Weighted clusters for a compass–Γ-type model on the triangle-decorated tungsten carbide net, K = (1, 1), Γ = 0.2

Spins 1/2 with Pauli matrices σ = (X, Y, Z) sit on the infinite tungsten carbide net with an extra site joined to both ends of every bond. Its 3D cell has eight sites (A1, A2, B1 to B6), and A2(−1,0,0) is A2 shifted by (−1,0,0) cells. Each cell's 18 bonds form two symmetry classes:
class 1, K₁ = 1: x-bonds A1–A2, A1–A2(−1,0,0), A1–A2(0,1,0), A1–A2(0,0,1), A1–A2(−1,0,1), A1–A2(0,1,1) (original bonds, making a connected net)
class 2, K₂ = 1: y-bonds A1–B1, A1–B2, A1–B3(−1,0,1), A1–B4(0,1,1), A1–B5(−1,0,0), A1–B6(0,1,0); z-bonds A2–B1, A2–B2(0,0,−1), A2–B3, A2–B4, A2–B5, A2–B6 (making a connected net)
H = Σ K σᵞᵢσᵞⱼ + Γ Σ (σᵅᵢσᵝⱼ + σᵝᵢσᵅⱼ) counts each bond once, with Γ = 0.2. Here γ is the bond's own axis, and α and β are the other two. Bound the ground-state energy per site, e.

Bounds are rounded outwards (lower ones down, upper ones up), and a tiny safety margin can shift even round values. Gaps and percentages come from the printed numbers.

Let k₁, k₂ be the means of ⟨σᵞσᵞ⟩ over each class and g₁, g₂ those of ⟨σᵅσᵝ + σᵝσᵅ⟩ over each class. Then e = 0.75 k₁ + 1.5 k₂ + 0.15 g₁ + 0.3 g₂. A symmetry that permutes the bonds' axes permutes X, Y and Z with them, by a rotation that includes time reversal if the permutation is odd. One bond is diagonal in Bell states, with levels −1, −1, 0.6, 1.4. Term by term, e ≥ −(9/4) × 1 = −2.2500.

Any state bounds e from above. These repeat a unit along the given cell vectors, perhaps with commuting or disjoint gates on top, so that interval arithmetic can evaluate them on the infinite lattice.
optimized unit | repeated by | e ≤
eight unentangled spins | (1,0,0) (0,1,0) (0,0,1) | −1.35 + 10⁻⁶
eight spins with 18 commuting gates exp(−iθSᶻSᶻ), one a bond, in local axes | (1,0,0) (0,1,0) (0,0,1) | −1.3694
one 16-site cluster | (1,1,−1) (1,0,0) (0,1,1) | −1.3635
one 16-site cluster joined by three 4-site gates | (1,1,−1) (1,0,0) (0,1,1) | −1.3707

For Anderson's cluster bound, spread one cell's total couplings, 6 for k₁, 12 for k₂, 1.2 for g₁ and 2.4 for g₂, over the matching terms in a cluster, to make an operator W. Averaged over its symmetry copies, ⟨W⟩ = 8e in the ground state, so e ≥ λ/8 for its lowest eigenvalue λ. The weights can be tuned, and other terms added with weights that cancel over equivalent places, since neither changes that average. These are five of 38 clusters tried with tuned weights, each the best trade-off of bound and simplicity in its size range, except IV, picked as a weaker contrast:
I, A1 with four of its twelve neighbours: A1, B1, A2, B2, A2(0,0,1)
II, a class-2 bond with five of its eleven neighbours: A1, B1, A2, B5(−1,0,0), B6(0,1,0), A2(−1,0,0), A2(0,1,0)
III, a class-1 square with four of its 35 neighbours: A1, A2, A1(1,0,0), A2(0,0,1), B1, B2, B5, B3(0,0,1)
IV, a class-2 bond with five of its eleven neighbours and one further site: A1, B1, A2, B5(−1,0,0), B6(0,1,0), A2(−1,0,0), A2(0,1,0), A1(0,0,−1)
V, a class-1 square with seven of its 35 neighbours: A1, A2, A1(1,0,0), A2(0,0,1), A1(0,−1,0), B6, B4(0,0,1), B1, B2, B5, B3(0,0,1)

The table has certified lower bounds on e, with the number of free weights in brackets. The gap is from a row's best bound to the best trial state's energy, relative to that energy's magnitude, 1.3707.
cluster | sites | bonds by class | equal weights | tuned weights | added pair terms | added four-site terms | gap | seconds
I | 5 | 2+4 | −1.4272 | −1.4230 (2) | −1.4183 (13) | none free | 3.5% | 0.1
II | 7 | 3+6 | −1.4238 | −1.4146 (2) | −1.4036 (13) | none free | 2.4% | 0.3
III | 8 | 4+8 | −1.4100 | −1.4100 (2) | −1.4100 (13) | not run | 2.9% | 0.2
IV | 8 | 6+6 | −1.5229 | −1.4146 (4) | −1.4035 (26) | not run | 2.4% | 0.6
V | 11 | 6+12 | −1.4028 | −1.4016 (2) | −1.3983 (13) | not run | 2.0% | 4
On V, tuned weights close 3.7% of the gap from −1.4028 and added pair terms 10%.

Number the sites of III from 1 to 8. Equal weights put 1.5 for k₁ on 1–2, 1–4, 2–3, 3–4; 1.5 for k₂ on 1–5, 1–6, 2–5, 2–7, 3–7, 3–8, 4–6, 4–8; 0.3 for g₁ on 1–2, 1–4, 2–3, 3–4; 0.3 for g₂ on 1–5, 1–6, 2–5, 2–7, 3–7, 3–8, 4–6, 4–8. Interval Cholesky factorization proves W ≥ −11.2797, so e ≥ −1.4100.

The best lower bound is the table's entry for V with added pair terms, whose certificate isn't printed. So −1.3983 ≤ e ≤ −1.3707, which is 0.0207 to 0.0483 below the unentangled state's −1.35.
uncertified mean | optimum of cluster V | best trial state | difference × coefficient in e
k₁ | −0.5271 | −0.5145 | 0.0095
k₂ | −0.5450 | −0.5160 | 0.0435
g₁ | −0.4013 | −0.4586 | −0.0086
g₂ | −0.4177 | −0.4734 | −0.0167
The last column adds up to 0.0277, which differs from cluster V's gap of 0.0276 owing to rounding.

Retuning cluster III, without added terms, at other values of Γ gives these bounds, beside its uncertified means:
Γ | e ≥ | k₁ | k₂ | g₁ | g₂
−0.4 | −1.4747 | −0.55 | −0.54 | 0.24 | 0.29
−0.2 | −1.3595 | −0.55 | −0.56 | 0.18 | 0.26
0 | −1.2749 | −0.55 | −0.58 | 0.00 | 0.00
0.4 | −1.6019 | −0.53 | −0.54 | −0.45 | −0.45
0.6 | −1.8101 | −0.52 | −0.52 | −0.48 | −0.47
1 | −2.2501 | −0.50 | −0.50 | −0.50 | −0.50
Used as a trial state at another Γ, the original ground state has energy e + (0.75 g₁ + 1.5 g₂)(Γ − 0.2), which can't be below that row's bound. Since e ≤ −1.3707, Γ = 0.6 gives 0.75 g₁ + 1.5 g₂ ≥ (−1.8101 + 1.3707)/0.4 ≥ −1.099 and Γ = 0 gives 0.75 g₁ + 1.5 g₂ ≤ (−1.2749 + 1.3707)/(−0.2) ≤ −0.479.